Quantum Max Cut on a graph with 7 vertices and 11 edges

On 7 qubits, hᵢⱼ = (1 − SWAPᵢⱼ)/2 projects on a singlet. Bound the top eigenvalue λ of Σ hᵢⱼ over the 11 edges 1–2, 1–4, 2–3, 2–4, 2–5, 2–7, 3–4, 4–5, 4–6, 5–6, 6–7.

Bounds are rounded outwards (lower ones down, upper ones up). Percentages come from the printed bounds, and the share of λ that the matching achieves is rounded down.

Any state's score bounds λ from below. A maximum cut, {1,3,5,7} | {2,4,6}, misses 2–4, 4–6, and scores 9/2 as a product state. Singlets on the matching 1–4, 2–7, 5–6 leave 1/4 on the other edges, and score 3 + 8/4 = 5.

From above, a star of d edges has Σh ≤ (d+1)/2, so the positive parts of 2⟨h⟩ − 1 form a fractional matching. Its dual, yᵢ + yⱼ ≥ 1 with y = 1 on {2,4,6} (0 elsewhere), gives λ ≤ (11 + 3)/2 = 7.

Squares of Hermitian operators are nonnegative, and expand by h² = h and {hᵢⱼ, hᵢₖ} = (hᵢⱼ + hᵢₖ − hⱼₖ)/2.
  (4 − (h₁₂ + h₂₃) − 2(h₂₅ + h₂₇))² = 16 − 4.5(h₁₂ + h₂₃) − 8(h₂₅ + h₂₇) − 0.5h₁₃ − (h₁₅ + h₁₇ + h₃₅ + h₃₇) − 2h₅₇, weight 4
  (5 − 2(h₁₂ + h₂₃ + h₂₅ + h₂₇) − h₂₄)² = 25 − 9(h₁₂ + h₂₃ + h₂₅ + h₂₇) − 5h₂₄ − 2(h₁₃ + h₁₅ + h₁₇ + h₃₅ + h₃₇ + h₅₇) − (h₁₄ + h₃₄ + h₄₅ + h₄₇), weight 15
  (9 − 5(h₁₄ + h₃₄) − 3(h₂₄ + h₄₅) − h₄₆)² = 81 − 35(h₁₄ + h₃₄) − 24(h₂₄ + h₄₅) − 9h₄₆ − 7.5(h₁₂ + h₁₅ + h₂₃ + h₃₅) − 12.5h₁₃ − 2.5(h₁₆ + h₃₆) − 4.5h₂₅ − 1.5(h₂₆ + h₅₆), weight 5
  (2 − (h₄₆ + h₅₆ + h₆₇))² = 4 − 2(h₄₆ + h₅₆ + h₆₇) − 0.5(h₄₅ + h₄₇ + h₅₇), weight 8
  (5 − 2h₄₆ − 3(h₅₆ + h₆₇))² = 25 − 10h₄₆ − 13.5(h₅₆ + h₆₇) − 3(h₄₅ + h₄₇) − 4.5h₅₇, weight 11
  (3 − 2(h₂₇ + h₆₇))² = 9 − 6(h₂₇ + h₆₇) − 2h₂₆, weight 4
  (3 − 2(h₄₅ + h₄₆ + h₅₆))² = 9 − 6(h₄₅ + h₄₆ + h₅₆), weight 3
The weighted sum is ≥ 0, with constant 4×16 + 15×25 + 5×81 + 8×4 + 11×25 + 4×9 + 3×9 = 1214. Dropping non-edges, each coefficient of −h should reach 190:
  1–2, 2–3: 4×4.5 + 15×9 + 5×7.5 = 190.5
  1–4, 3–4: 15×1 + 5×35 = 190
  2–4: 15×5 + 5×24 = 195
  2–5: 4×8 + 15×9 + 5×4.5 = 189.5, short by 0.5
  2–7: 4×8 + 15×9 + 4×6 = 191
  4–5: 15×1 + 5×24 + 8×0.5 + 11×3 + 3×6 = 190
  4–6: 5×9 + 8×2 + 11×10 + 3×6 = 189, short by 1
  5–6: 5×1.5 + 8×2 + 11×13.5 + 3×6 = 190
  6–7: 8×2 + 11×13.5 + 4×6 = 188.5, short by 1.5
Since h ≤ 1, λ ≤ (1214 + 3)/190 < 6.4053.

Diagonalization certifies 6.03923 ≤ λ ≤ 6.03924. Measured from the lower end, the stars are 16% off and these squares 6.1%. At level k of a hierarchy, a semidefinite program finds the best sum of squares of degree-k polynomials in Paulis or swaps:
  Pauli level 1 (16 moments): λ ≤ 8.2239, 36% off
  swap level 1 (81 moments): λ ≤ 6.0643, 0.42% off
  Pauli level 2 (81 moments): λ ≤ 6.0436, 0.072% off
  swap level 2 (141 moments, 0.6 s): λ ≤ 6.03924, <0.001% off

Uncertified ⟨h⟩ at swap level 1 (in brackets, the top eigenstate), for one edge of each symmetry class: 0.57 (0.57) on 1–2, 0.71 (0.72) on 1–4, 0.09 (0.07) on 2–4, 0.66 (0.66) on 2–5, 0.57 (0.58) on 2–7, 0.46 (0.48) on 4–5, 0.27 (0.22) on 4–6, 0.62 (0.63) on 5–6, 0.83 (0.83) on 6–7.

Total spin 7/2 scores 0. For each lower total spin S, the top eigenvalue, and its bound from swap level 1 with ⟨hS²⟩ = S(S+1)⟨h⟩ imposed:
  S = 5/2, irrep [6,1], dimension 7 − 1 = 6: 3.192; bound 3.193
  S = 3/2, irrep [5,2], dimension 21 − 7 = 14: 5.257; bound 5.273
  S = 1/2, irrep [4,3], dimension 35 − 21 = 14: 6.039; bound 6.054
Only S = 1/2 has a bound reaching λ.

By the printed squares alone, the matching achieves 5/6.4053 ≥ 78.0% of λ.